A one-dimensional complex A₂BC with contact forces

The real line holds two bosons A of mass 1 and charge −1, one particle B of mass 3 and charge −1 and one particle C of mass 1 and charge 4. H = Σpᵢ²/2mᵢ + Σgᵢⱼδ(xᵢ − xⱼ) over six pairs (ħ = 1), with the charges' products g(AA) = 1, g(AB) = 1, g(AC) = −4 and g(BC) = −4. Is A₂BC stable, and where is the bottom E of its spectrum?

Decimal bounds, including those on the margin of stability, are rounded outwards (lower ones down, upper ones up). Percentages come from the printed bounds.

A pair of reduced mass μ has the cusp exp(−κ|x|), with κ = −μg: κ(AA) = −1 × 1/2 = −1/2, κ(AB) = −1 × 3/4 = −3/4, κ(AC) = 4 × 1/2 = 2 and κ(BC) = 4 × 3/4 = 3. So AC is bound at −½ × 2 × 4 = −4 and BC is bound at −½ × 3 × 4 = −6.

Hall–Post: the internal kinetic energy is the sum of the pairs' relative ones with weights (mᵢ + mⱼ)/6, and each weight divides that pair's energy. Dropping the AA and AB repulsion leaves E ≥ −2 × 4/(1/3) − 6/(2/3) = −33.

Barta: E is at least the least Hψ/ψ of any positive ψ. The product ψ of the six cusps cancels every δ, and decays in each gap at the rate a = Σκ of the pairs spanning it. With vᵢ = −∂ᵢ ln ψ/mᵢ, the six orderings up to reflection have
ordering | a | v | Hψ/ψ = −Σ½mv² | probability
AABC | 3/4, 5/2, 7 | −3/4, −7/4, −3/2, 7 | −9/32 − 49/32 − 27/8 − 49/2 = −475/16 | 1/16
AACB | 3/4, 5/2, 3/2 | −3/4, −7/4, 1, 1/2 | −9/32 − 49/32 − 1/2 − 3/8 = −43/16 | 7/24
ABAC | 3/4, 15/4, 7 | −3/4, −1, −13/4, 7 | −9/32 − 3/2 − 169/32 − 49/2 = −505/16 | 1/24
ABCA | 3/4, 15/4, 3/4 | −3/4, −1, 3, 3/4 | −9/32 − 3/2 − 9/2 − 9/32 = −105/16 | 7/18
ACAB | 3/4, 15/4, 3/2 | −3/4, −3, 9/4, 1/2 | −9/32 − 9/2 − 81/32 − 3/8 = −123/16 | 7/36
BAAC | 3/2, 15/4, 7 | −1/2, −9/4, −13/4, 7 | −3/8 − 81/32 − 169/32 − 49/2 = −523/16 | 1/48
The least value, in BAAC, proves E ≥ −523/16 = −32.6875. The probabilities go as 1/Πa, and averaging gives E ≤ −1667/192 ≤ −8.6822.

The v need not be a gradient. Squaring ∂ᵢ + mᵢvᵢ proves E ≥ −max Σ½mv² whenever the separation speeds of two neighbours, before and after their exchange, add up to at least −2g: −2 for AA, −2 for AB, 8 for AC and 8 for BC. The optimum rounds to this, with v reversed and negated in mirror images.
ordering | v | Σ½mv²
AABC | −0.32, −1.32, −1.01, 4.7 | 13.49755
AACB | −2.24, −3.24, −0.34, 1.95 | 13.51915
ABAC | −0.04, −0.49, −2.8, 4.29 | 13.483
ABCA | −1.53, −1.48, 2.52, 3.43 | 13.5137
ACAB | −3.38, −2.18, 2.92, 0.87 | 13.48695
BAAC | −0.02, −1.57, −2.57, 4.23 | 13.48195
In ABCA, for instance, AB has 0.05 − 2.05 = −2 with BACA, BC has 4 + 4 = 8 with ACBA and CA has 0.91 + 7.09 = 8 with ABAC. Hence E ≥ −13.51915.

For an upper bound, let the rate in a gap depend freely on the two groups that it separates: a = 1.9 for A–ABC, 3.3 for B–A₂C, 5.7 for C–A₂B, 3.7 for A₂–BC and 4.6 for AB–AC.
ordering | probability, rounded to sum to 1 | v | Σ½mv² | contacts Σga
AABC | 0.1282 | −1.9, −1.8, −2/3, 5.7 | 20.34 | 1.9 + 3.7 − 22.8 = −17.2
AACB | 0.2215 | −1.9, −1.8, 0.4, 1.1 | 5.320 | 1.9 − 14.8 − 13.2 = −26.1
ABAC | 0.1032 | −1.9, −0.9, −1.1, 5.7 | 19.87 | 1.9 + 4.6 − 22.8 = −16.3
ABCA | 0.3095 | −1.9, −0.9, 2.7, 1.9 | 8.470 | 1.9 − 18.4 − 7.6 = −24.1
ACAB | 0.1782 | −1.9, −2.7, 1.3, 1.1 | 8.110 | −7.6 − 18.4 + 3.3 = −22.7
BAAC | 0.0594 | −1.1, −1.3, −1.1, 5.7 | 19.51 | 3.3 + 4.6 − 22.8 = −14.9
The unrounded entries give E ≤ −10.9958, and sums of 3, 8 and 24 such functions, with identical particles told apart and then symmetrized, give −11.2475, −11.5485 and −11.6430 (1.3 s).

Against E ≤ −11.6430, relative gaps are 183% for Hall–Post, 181% for Barta and 16% for the unrounded v, whose bound is −13.4985 (10 ms). Dropping the AA repulsion lowers that to −14.245. Dropping the AB repulsion lowers that to −15.466. Uncertified, the optimum's multipliers (and the trial state) give probability 0.241 (0.297) to ABCA, 0.141 (0.198) to AACB and 0.139 (0.163) to ACAB, the trial state's three likeliest orderings, while ⟨δ⟩ is 0.56 (0.87) for AA, 0.66 (1.14) for AB, 2.07 (1.83) for AC and 3.08 (2.95) for BC.

The same bound on the fragments gives thresholds of at least −10.0753 for A + ABC, at least −7.6951 for B + A₂C, −6 for A₂ + BC, −4 for AB + AC and 0 for C + A₂B. So A₂BC is stable, by at least 1.5677, or about 13% of |E|.